Searching for the best lower bound from a fixed number of operators: one N–F σ bond and one N–H σ bond of the molecule CH₄FN (SMILES CNF) with the three bonds at N each 8° out of plane

The molecule CH₄FN (SMILES CNF), with the three bonds at N each 8° out of plane. Bond lengths in Å: N–F 1.42; N–H7 1.02. We keep 4 electrons in 4 delocalized RHF/6-31G* orbitals, named by their main parts, and freeze the other 22. Filled in the mean field: 1 = σ(N–F) + σ(N–H7), 2 = σ(N–F) − σ(N–H7). Empty: 3 = σ*(N–F), 4 = σ*(N–H7).

Let a_p and b_p remove an up and a down electron from orbital p, and E_pq = a_p†a_q + b_p†b_q. Then H = Σ h_pq E_pq + ½ Σ (pq|rs) (E_pq E_rs − δ_qr E_ps) is defined by these rounded integrals, with h_pq = h_qp and (pq|rs) = (qp|rs) = (rs|pq). Any others are set to zero. That can drop small repulsion integrals, apart from their mean field, which we add to h. With that and the rounding, this H is only a model of the active space. Energies are in millihartree.
h11 = −2718, h22 = −2371, h33 = −1808, h44 = −1397, h12 = −12, h13 = −175, h14 = −131, h23 = 34, h24 = 181, h34 = 36
(11|11) = 683, (11|22) = 582, (11|33) = 662, (11|44) = 502, (22|22) = 608, (22|33) = 562, (22|44) = 577, (33|33) = 700, (33|44) = 488, (44|44) = 652
(12|12) = 173, (13|13) = 156, (14|14) = 48, (23|23) = 99, (24|24) = 126, (34|34) = 43
(11|12) = 58, (11|13) = 43, (11|14) = 59, (11|23) = −57, (11|24) = −63, (11|34) = −14, (22|12) = −46, (22|13) = 22, (22|14) = 36, (22|23) = 8, (22|24) = −50, (22|34) = −2, (33|12) = 83, (33|13) = 43, (33|14) = 63, (33|23) = −53, (33|24) = −87, (33|34) = −41, (44|12) = −129, (44|13) = 77, (44|14) = 10, (44|23) = 75, (44|24) = −31, (44|34) = 28
(12|13) = −73, (12|14) = 5, (12|23) = −88, (12|34) = −49, (13|14) = 18, (13|23) = 74, (13|24) = −60, (13|34) = 14, (14|23) = −21, (14|24) = −62, (14|34) = −10, (23|24) = −14, (23|34) = 7, (24|34) = 42

E₀ is the lowest energy of this finite-basis H for 4 electrons with total spin 0. ⟨H⟩ is linear in the moments γ_pq = ⟨E_pq⟩ and Γ(pq|rs) = ⟨E_pq E_rs⟩ − δ_qr γ_ps, the spin-free one- and two-electron reduced density matrices (RDMs). As H is real, we can take the state to be real, with γ_pq = γ_qp and Γ(pq|rs) = Γ(rs|pq) = Γ(qp|sr). Minimizing ⟨H⟩ over all values of the moments that meet a chosen set of necessary conditions is a semidefinite program, and gives a lower bound (the variational 2-RDM method, or bootstrap).

Our operators are the excitations E_pq, the triplet excitations M_pq = √6 b_p†a_q, the singlet pairs S_pq = b_q a_p + b_p a_q, the triplet pairs T_pq = √6 a_q a_p, the hole pairs S† and T†, and c_p = √2 a_p and c†. The square roots only clear fractions. Averaging a state over all directions of its spin leaves γ and Γ unchanged, so we always do so, for trial states too. Then γ and Γ determine the averages of our operators' products, through ⟨a_p†a_q⟩ = γ_pq/2, ⟨a_p†b_r†b_s a_q⟩ = [2Γ(pq|rs) + Γ(ps|rq)]/6 and ⟨a_p†a_r†a_s a_q⟩ = [Γ(pq|rs) − Γ(ps|rq)]/6, and the same with a and b exchanged.

The N-representability conditions that we impose are:
- Sum rules, two for the number of electrons and one for the total spin: Σ γ_pp = 4, Σ_r Γ(pq|rr) = 3γ_pq and Σ_r Γ(pr|rq) = 0.
- The square O†O has ⟨O†O⟩ ≥ 0 for every real combination O of the operators in a chosen basis, so that their moment matrix ⟨A†B⟩ is positive semidefinite. It has a block for each type of operator, and the constant 1 counts as type E. Complete blocks give the P (S, T), Q (S†, T†) and G (E, M) conditions.

For a cubic operator O, the three-body terms cancel in the anticommutator {O†, O} = O†O + OO†, which we take as its square. So ⟨{O†, O}⟩ ≥ 0 is one more condition on the same moments (Erdahl). Cubic operators in the basis get blocks of their own, with entries ⟨{A†, B}⟩. The blocks Ec and Ma hold the products E_pq c_r (spin 1/2) and M_pq a_r (spin 3/2), and if complete they give the T2 condition. Sc and Ta hold S_pq c_r (spin 1/2) and T_pq a_r (spin 3/2), and give T1. Not all are independent, as S_pq c_r + S_qr c_p + S_rp c_q = 0.

This H is small enough to diagonalize, so we do that first. To make a trial state, we take the main kets of the exact lowest state, and optimize and round their amplitudes. This trial state, which we don't normalize, gives an upper bound. In its kets, pq creates the singlet pair a_p†b_q† + a_q†b_p†, and pp creates a_p†b_p†.
ψ = 1000|11 22⟩ − 77|22 33⟩ − 67|11 44⟩ − 62|11 33⟩ + 46|12 33⟩ − 31|12 44⟩ − 19|22 44⟩ − 16|12 34⟩ + 13|13 24⟩ + 11|33 44⟩ + 10|11 23⟩ − 8|22 34⟩ + 7|11 34⟩ + 7|13 22⟩ − 5|14 22⟩ + 4|14 33⟩ − 3|23 44⟩
Its energy is U ≈ −6948.696, and its correlation energy, counted from its first ket, is 44. The orbitals hold 1.98, 1.97, 0.03 and 0.02 electrons. By the gap we mean U minus the lower bound, and by a gain or loss a rise or fall of the lower bound. We also use E₀ to judge our progress and decide when to stop.

We start with every linear and quadratic operator in the basis. The bound is then −6949.829.

We may add 6 operators, and want the smallest gap. We first choose them greedily. At each step we look for single operators or small groups that would rule out the current minimizer, and shortlist them, mainly by cheap estimates that use ψ. We try each candidate by solving again, and keep the one that raises the bound most per operator. Those that we show or work through are picked afterwards: the winner, and a sample that favours large gains and violations. Choices are made before rounding, and ties or very near ties are broken arbitrarily. Gains, losses and computed bounds follow from the rounded gaps, so a very small gain or loss shows as zero. Moments, matrix entries, weights and other diagnostics are each rounded from unrounded values, so they can disagree in the last digits, or show as zero when small. Numbers are computed in floating point unless they are called proved. Proved bounds are rounded outwards, and the windows between them come from the printed numbers, as do percentages. By the minimizer we mean the optimal moments, taken near their analytic centre if they aren't unique.

The dual solution is a certificate: it writes ⟨H⟩ as the bound plus nonnegative terms, such as weighted squares. A term's slack is its value in ψ, so the slacks add up to the gap and show where the bound, or ψ, falls short. In a tight certificate, an operator's square can therefore have a large weight only if the operator nearly annihilates ψ. A certificate's split into squares isn't unique, so squares that we quote in different places can come from different splits. If a square averages to −v at the minimizer, forcing it up to zero should raise the bound by about kv²/2, where k is its stiffness. A new operator often gains more than that, since it allows other squares too. One extra solve gives the stiffness of every square: 1/k = gᵀ(∇²Φ)⁻¹g, where g is the gradient of that average with respect to the independent moments, and Φ = −μ Σ log det is the interior-point solver's barrier, summed over the blocks and scalar inequalities, at the central path's point with μ = gap/200.

Step 1. The gap is 1.133. We try 22 candidates, and show 11.
Terms with most slack, taking at most one from each block: the square of E33 + 0.95 E12 + 0.68 E11 − 2.06 + … with weight 182 has 0.40; the square of M33 + 0.55 M12 + 0.44 M21 + 0.31 M24 + … with weight 60 has 0.19.
(a) The minimizer has Γ(11|33) = 0.022 (0.026 in ψ) and Γ(34|43) = −0.0006 (0.0014 in ψ; coefficient 43 in ⟨H⟩, counting every term with this moment). For A = S34c1, B = S13c4 and C = S33c2,
⟨{A†, A}⟩ = 4 − 2γ11 − 2γ33 − 2γ44 + Γ(11|33) + Γ(11|44) + 2Γ(33|44) + 2Γ(34|43) = 0.008
⟨{A†, B}⟩ = −2 + γ11 + γ33 + γ44 − Γ(11|33) − Γ(13|31) + Γ(14|41) − Γ(33|44) − Γ(34|43) = −0.0052, ⟨{B†, B}⟩ = 4 − 2γ11 − 2γ33 − 2γ44 + 2Γ(11|33) + Γ(11|44) + 2Γ(13|31) + Γ(33|44) = 0.005
⟨{A†, C}⟩ = 2Γ(12|43) = 0.034, ⟨{B†, C}⟩ = 2Γ(13|42) = −0.027, ⟨{C†, C}⟩ = 8 − 4γ22 − 8γ33 + 4Γ(22|33) + 4Γ(33|33) = 0.110
So O = A − 0.8B − 0.5C has ⟨{O†, O}⟩ = −0.0086, against 0.0024 in ψ.
Adding S13c4, S33c2 and S34c1 would give the enlarged matrix the lowest eigenvalue −0.0045, whose eigenvector's square has stiffness 23000, which suggests a gain of 0.23. They gain 0.188, though none of them helps alone.
(b) The minimizer has Γ(33|33) = 0.0286 (0.0277 in ψ) and Γ(12|43) = 0.0168 (0.0149 in ψ; coefficient −98 in ⟨H⟩). For A = M32a3 and B = M31a4,
⟨{A†, A}⟩ = 3γ33 − Γ(22|33) − 2Γ(23|32) − 3Γ(33|33) = 0.0077
⟨{A†, B}⟩ = Γ(12|43) − Γ(13|42) = 0.0303, ⟨{B†, B}⟩ = 3γ33 − 2Γ(11|33) + Γ(11|44) − Γ(13|31) − Γ(14|41) − 2Γ(33|44) − Γ(34|43) = 0.082
So O = A − 0.4B has ⟨{O†, O}⟩ = −0.0034, against 0.0012 in ψ.
Adding M31a4 and M32a3 would give eigenvalue −0.0030 and stiffness 51000, so we expect 0.23. They gain 0.188, though neither helps alone.
Gains from other candidates: M11a4, M21a4 and M22a3 → 0.220; M31a3, M41a4 and M42a3 → 0.186; M41a4 and M42a3 → 0.186; S11c3, S12c4 and S22c3 → 0.055; S11c4, S12c4 and S13c2 → 0.191; S12c3, S22c3 and S24c1 → 0.210; S13c4 and S33c2 → 0.071; S24c3 and S44c1 → 0.075; S34c2 and S44c1 → 0.098.
We keep M31a4 and M32a3. Since M31a4 takes an electron from the nearly empty σ*(N–H7), and its adjoint puts an electron into the nearly full σ(N–F) + σ(N–H7), both nearly annihilate ψ, and its square averages to only 0.079 there. The new certificate has M31a4 in the square of M32a3 − 0.37 M31a4, with weight 98, and its cross terms with M31a4 supply −72 of the coefficient −98 of Γ(12|43) in ⟨H⟩.

Step 2. The gap is 0.945. We try 26 candidates, and show 13.
(a) The minimizer has Γ(33|33) = 0.0287 (0.0277 in ψ). For A = M32a3, B = M31a3 and C = M31a4,
⟨{A†, A}⟩ = 3γ33 − Γ(22|33) − 2Γ(23|32) − 3Γ(33|33) = 0.01081
⟨{A†, B}⟩ = −Γ(12|33) − 2Γ(13|32) = −0.0022, ⟨{B†, B}⟩ = 3γ33 − Γ(11|33) − 2Γ(13|31) − 3Γ(33|33) = 0.0037
⟨{A†, C}⟩ = Γ(12|43) − Γ(13|42) = 0.0292, ⟨{B†, C}⟩ = Γ(11|34) − Γ(13|41) − 3Γ(33|34) = −0.0012, ⟨{C†, C}⟩ = 3γ33 − 2Γ(11|33) + Γ(11|44) − Γ(13|31) − Γ(14|41) − 2Γ(33|44) − Γ(34|43) = 0.0789
So O = A + 0.4B − 0.4C has ⟨{O†, O}⟩ = −0.00071, against 0.00038 in ψ.
Adding M31a3 would give eigenvalue −0.00064 and stiffness 300000, so we expect 0.061. It gains 0.062.
(b) The minimizer has γ13 = 0.018 (0.012 in ψ; coefficient −350 in ⟨H⟩) and Γ(13|22) = 0.037 (0.025 in ψ; coefficient 44 in ⟨H⟩). For A = M21a2, B = M31a3 and C = M11a3,
⟨{A†, A}⟩ = 3γ22 − Γ(11|22) − 2Γ(12|21) − 3Γ(22|22) = 0.0006
⟨{A†, B}⟩ = −Γ(22|33) − 2Γ(23|32) = 0.0030, ⟨{B†, B}⟩ = 3γ33 − Γ(11|33) − 2Γ(13|31) − 3Γ(33|33) = 0.004
⟨{A†, C}⟩ = −2Γ(12|23) − Γ(13|22) = −0.0036, ⟨{B†, C}⟩ = 3γ13 − 3Γ(11|13) − 3Γ(13|33) = 0.005, ⟨{C†, C}⟩ = 3γ11 − 3Γ(11|11) − Γ(11|33) − 2Γ(13|31) = 0.018
So O = A − 0.7B + 0.3C has ⟨{O†, O}⟩ = −0.0043, against 0.00065 in ψ.
Adding M11a3, M21a2 and M31a3 would give eigenvalue −0.0030 and stiffness 28000, so we expect 0.13. They gain 0.243, and separately they gain 0.033, 0.005 and 0.062.
(c) The minimizer has Γ(33|44) = 0.0059 (0.0033 in ψ) and Γ(33|33) = 0.0287 (0.0277 in ψ). For A = M31a3 and B = M41a4,
⟨{A†, A}⟩ = 3γ33 − Γ(11|33) − 2Γ(13|31) − 3Γ(33|33) = 0.00374
⟨{A†, B}⟩ = −Γ(33|44) − 2Γ(34|43) = −0.00672, ⟨{B†, B}⟩ = 3γ44 − Γ(11|44) − 2Γ(14|41) − 3Γ(44|44) = 0.0103
So O = A + 0.6B has ⟨{O†, O}⟩ = −0.00062, against 0.00077 in ψ.
Adding M31a3 and M41a4 would give eigenvalue −0.0011 and stiffness 260000, so we expect 0.16. They gain 0.157, and separately they gain 0.062 and 0.016.
Gains from other candidates: M11a3 → 0.033; M12a3 → 0.021; M21a2 and M31a3 → 0.157; M21a2 and M41a4 → 0.157; M23a4 → 0.020; M31a2 → 0.056; M32a4 → 0.072; M33a4 → 0.015; S14c2 and S23c4 → 0.078; S23c4 → 0.005.
We keep M11a3, M21a2 and M31a3.

Step 3. The gap is 0.702. We try 18 candidates, and show 8.
Terms with most slack: the square of E33 + 0.76 E12 − 0.74 E23 − 2.12 + … with weight 157 has 0.24; the square of S33 − 0.19 S34 − 0.1 S24 + 0.09 S12 + … with weight 193 has 0.06.
(a) The minimizer has Γ(33|44) = 0.0059 (0.0033 in ψ) and Γ(33|33) = 0.0285 (0.0277 in ψ). For A = M32a3, B = M21a2, C = M31a4 and D = M32a4,
⟨{A†, A}⟩ = 3γ33 − Γ(22|33) − 2Γ(23|32) − 3Γ(33|33) = 0.0104
⟨{A†, B}⟩ = Γ(12|33) + 2Γ(13|32) = 0.0015, ⟨{B†, B}⟩ = 3γ22 − Γ(11|22) − 2Γ(12|21) − 3Γ(22|22) = 0.0020
⟨{A†, C}⟩ = Γ(12|43) − Γ(13|42) = 0.0278, ⟨{B†, C}⟩ = −Γ(22|34) − 2Γ(23|42) = 0.0044, ⟨{C†, C}⟩ = 3γ33 − 2Γ(11|33) + Γ(11|44) − Γ(13|31) − Γ(14|41) − 2Γ(33|44) − Γ(34|43) = 0.0781
⟨{A†, D}⟩ = Γ(22|34) − Γ(23|42) − 3Γ(33|34) = 0.0163, ⟨{B†, D}⟩ = Γ(12|34) + 2Γ(14|32) = 0.0058, ⟨{C†, D}⟩ = −2Γ(12|33) + Γ(12|44) − Γ(13|32) − Γ(14|42) = 0.0524, ⟨{D†, D}⟩ = 3γ33 − 2Γ(22|33) + Γ(22|44) − Γ(23|32) − Γ(24|42) − 2Γ(33|44) − Γ(34|43) = 0.0398
So O = A − 0.8B − 0.8C + 0.7D has ⟨{O†, O}⟩ = −0.0024, against 0.0015 in ψ.
Adding M32a4 would give eigenvalue −0.0011 and stiffness 57000, so we expect 0.034. It gains 0.050.
(b) The minimizer has γ13 = 0.016 (0.012 in ψ; coefficient −350 in ⟨H⟩) and γ23 = 0.0161 (0.0177 in ψ; coefficient 68 in ⟨H⟩). For A = M11a3, B = M21a3 and C = M31a3,
⟨{A†, A}⟩ = 3γ11 − 3Γ(11|11) − Γ(11|33) − 2Γ(13|31) = 0.0181
⟨{A†, B}⟩ = 3γ12 − 3Γ(11|12) − 2Γ(12|33) − Γ(13|32) = 0.0222, ⟨{B†, B}⟩ = 3γ22 − 2Γ(11|22) + Γ(11|33) − Γ(12|21) − Γ(13|31) − 2Γ(22|33) − Γ(23|32) = 0.0261
⟨{A†, C}⟩ = 3γ13 − 3Γ(11|13) − 3Γ(13|33) = 0.0041, ⟨{B†, C}⟩ = 3γ23 − 2Γ(11|23) − Γ(12|31) − 3Γ(23|33) = 0.0024, ⟨{C†, C}⟩ = 3γ33 − Γ(11|33) − 2Γ(13|31) − 3Γ(33|33) = 0.005
So O = A − 0.8B − 0.4C has ⟨{O†, O}⟩ = −0.0017, against 0.0029 in ψ.
Adding M21a3 would give eigenvalue −0.0015 and stiffness 44000, so we expect 0.050. It gains 0.048.
Gains from other candidates: M11a4 → 0.008; M12a3 → 0.014; M12a4 → 0.042; M13a4 → 0.015; M21a4 → 0.032; M22a4 → 0.012.
We keep M32a4, which takes two electrons from σ(N–F) − σ(N–H7) and σ*(N–H7) and puts one into σ*(N–F). Since M32a4 takes an electron from the nearly empty σ*(N–H7), and its adjoint puts an electron into the nearly full σ(N–F) − σ(N–H7), both nearly annihilate ψ, and its square averages to only 0.043 there. The new certificate has M32a4 in the square of M32a3 − 0.67 M21a2 + 0.57 M31a3 − 0.47 M31a4 + 0.21 M32a4 + …, with weight 72, and its cross terms with M32a4 supply 29 of the coefficient 166 of Γ(12|33) in ⟨H⟩.

With 6 operators added, the bound is −6949.348 and the gap is 0.652.

Later choices can make earlier ones redundant, so we next try swaps. We take out each of the added operators in turn, try up to 20 likely others in its place, and list the best of them. For up to seven rounds we make the best swap, unless it gains very little. After the first round, a table may show only the best swap and a random sample of the others.

Swap 1. The gap is 0.652.
Slack in each block or other part of the certificate, leaving out any that rounds to zero: E 0.38, M 0.05, S 0.08, S† 0.04, T 0.02, T† 0.02, Ma 0.06.
take out | gap without it | put in | gap then
M11a3 | 0.749 | M23a4 | 0.509
M21a2 | 0.811 | M23a4 | 0.562
M31a3 | 0.810 | M23a4 | 0.625
M31a4 | 1.010 | M42a3 | 0.822
M32a3 | 1.099 | M23a4 | 0.807
M32a4 | 0.702 | M21a3 | 0.654
Without M11a3, the minimizer has Γ(33|44) = 0.007 (0.003 in ψ). For A = M32a4, B = M31a4 and C = M23a4,
⟨{A†, A}⟩ = 3γ33 − 2Γ(22|33) + Γ(22|44) − Γ(23|32) − Γ(24|42) − 2Γ(33|44) − Γ(34|43) = 0.0387
⟨{A†, B}⟩ = −2Γ(12|33) + Γ(12|44) − Γ(13|32) − Γ(14|42) = 0.0513, ⟨{B†, B}⟩ = 3γ33 − 2Γ(11|33) + Γ(11|44) − Γ(13|31) − Γ(14|41) − 2Γ(33|44) − Γ(34|43) = 0.076
⟨{A†, C}⟩ = −3Γ(23|23) = 0.376, ⟨{B†, C}⟩ = −3Γ(13|23) = 0.25, ⟨{C†, C}⟩ = 3γ22 − 2Γ(22|33) − 2Γ(22|44) − Γ(23|32) − Γ(24|42) + Γ(33|44) − Γ(34|43) = 5.87
So O = A − 0.5B − 0.04C has ⟨{O†, O}⟩ = −0.0043, against 0.00065 in ψ.
We swap M11a3 for M23a4.

Swap 2. The gap is 0.509.
take out | gap without it | put in | gap then
M21a2 | 0.594 | M42a3 | 0.465
M23a4 | 0.749 | M41a3 | 0.592
M31a3 | 0.675 | M41a4 | 0.509
M31a4 | 0.993 | M42a3 | 0.824
M32a3 | 0.982 | M42a3 | 0.762
M32a4 | 0.785 | M21a3 | 0.690
Without M21a2, the minimizer has Γ(33|33) = 0.0284 (0.0277 in ψ) and Γ(13|31) = −0.0100 (−0.0109 in ψ; coefficient 156 in ⟨H⟩). For A = M31a3 and B = M42a3,
⟨{A†, A}⟩ = 3γ33 − Γ(11|33) − 2Γ(13|31) − 3Γ(33|33) = 0.0031
⟨{A†, B}⟩ = −2Γ(12|43) − Γ(13|42) = −0.0172, ⟨{B†, B}⟩ = 3γ44 + Γ(22|33) − 2Γ(22|44) − Γ(23|32) − Γ(24|42) − 2Γ(33|44) − Γ(34|43) = 0.074
So O = A + 0.2B has ⟨{O†, O}⟩ = −0.00082, against 0.00074 in ψ.
We swap M21a2 for M42a3.

Swap 3. The gap is 0.465.
take out | gap without it | put in | gap then
M23a4 | 0.715 | M41a3 | 0.618
M31a3 | 0.721 | M21a2 | 0.600
M31a4 | 0.991 | M21a2 | 0.824
M32a3 | 0.866 | M11a3 | 0.688
M32a4 | 0.856 | M21a2 | 0.782
M42a3 | 0.594 | M41a3 | 0.487
These swaps would gain very little, if anything, so we stop.

A greedy search favours the blocks that it has already opened. So for each block that lacks more than 4 operators at the start, we also try filling it first, and using the others only once it stops gaining. In both stages we undo any last steps that gain little per operator. These are the operators picked, with the gap after each:
Block Ec first: E13c1, E13c2, E21c3, E23c2 and E24c1 → 1.051; E12c4 → 0.881.
Block Ma first: we end with the same operators as the greedy search.
Block Sc first: S12c3, S12c4, S22c3 and S24c1 → 0.830; S22c4 → 0.604; S33c4 → 0.492.
We also try a beam search, with a tighter shortlist. It extends each basis by only its most promising candidates, and keeps the best four such bases of each size, counting those with equal gaps as one. It picks these, with the gap after each: M31a4 and M32a3 → 0.945; M32a4 → 0.873; M23a4 → 0.730; M31a3 → 0.594; M42a3 → 0.465.

We can also work downwards, by completing blocks and then repeatedly dropping the new operators that the certificate needs least, until few enough are left:
blocks completed | new operators | gap with them all | left after pruning | gap
Ec | 64 | 0.017 | E11c1, E13c3, E21c2, E23c3, E31c3, E44c2 | 1.133
Ma | 24 | 0.065 | M11a2, M13a4, M31a4, M41a3, M41a4, M42a3 | 0.475
Sc | 24 | 0.065 | S13c2, S14c2, S22c3, S22c4, S23c1, S24c1 | 0.581
all | 116 | 0.017 | E11c3, E13c1, E23c1, E32c2, E33c3, E43c4 | 1.133

The best choice that we kept is M23a4, M31a3, M31a4, M32a3, M32a4 and M42a3, with a gap of 0.465 against the greedy 0.652. It has 4 operators in common with the greedy choice.

Completing every cubic block would leave a gap of 0.017.

The sum-of-squares certificate for the conditions that we chose, rounded to rational numbers and verified in exact arithmetic, proves E₀ ≥ −6949.161. These are some of its main squares:
weight | operator | slack
351 | E24 − 0.64 E14 − 0.35 E13 + 0.1 E42 + … | 0.079
283 | E13 + 0.77 E23 − 0.31 E33 + 0.63 + … | 0.134
58 | S11† + 0.62 S22† + 0.12 S33† − 0.1 S24† + … | 0.007
50 | M24 − 0.56 M14 − 0.53 M13 + 0.47 M33 + … | 0.030
104 | M32a3 + 0.83 M31a3 − 0.61 M31a4 + 0.43 M32a4 + … | 0.027
71 | M32a4 − 0.54 M31a4 − 0.05 M31a3 − 0.04 M23a4 + … | 0.033
To see why E24 and E42 go together, note that E24|11 44⟩ = E42|11 22⟩. These kets have amplitudes −67 and 1000 in ψ, so they cancel in E24 + 0.067 E42. Its square averages to 0.0056 in ψ, against 0.014 for E24 alone.
Note that S11†|22 33⟩ = S33†|11 22⟩. These kets have amplitudes −77 and 1000 in ψ, so they cancel in S11† + 0.077 S33†. Its square averages to 0.0022 in ψ, against 0.026 for S11† alone.

With the trial state, we have proved −6949.161 ≤ E₀ ≤ −6948.695, a window of 0.466, or 1.1% of ψ's correlation energy. Our earlier diagonalization gave E₀ ≈ −6948.713, so the lower bound is off by 0.448 and the upper by 0.018.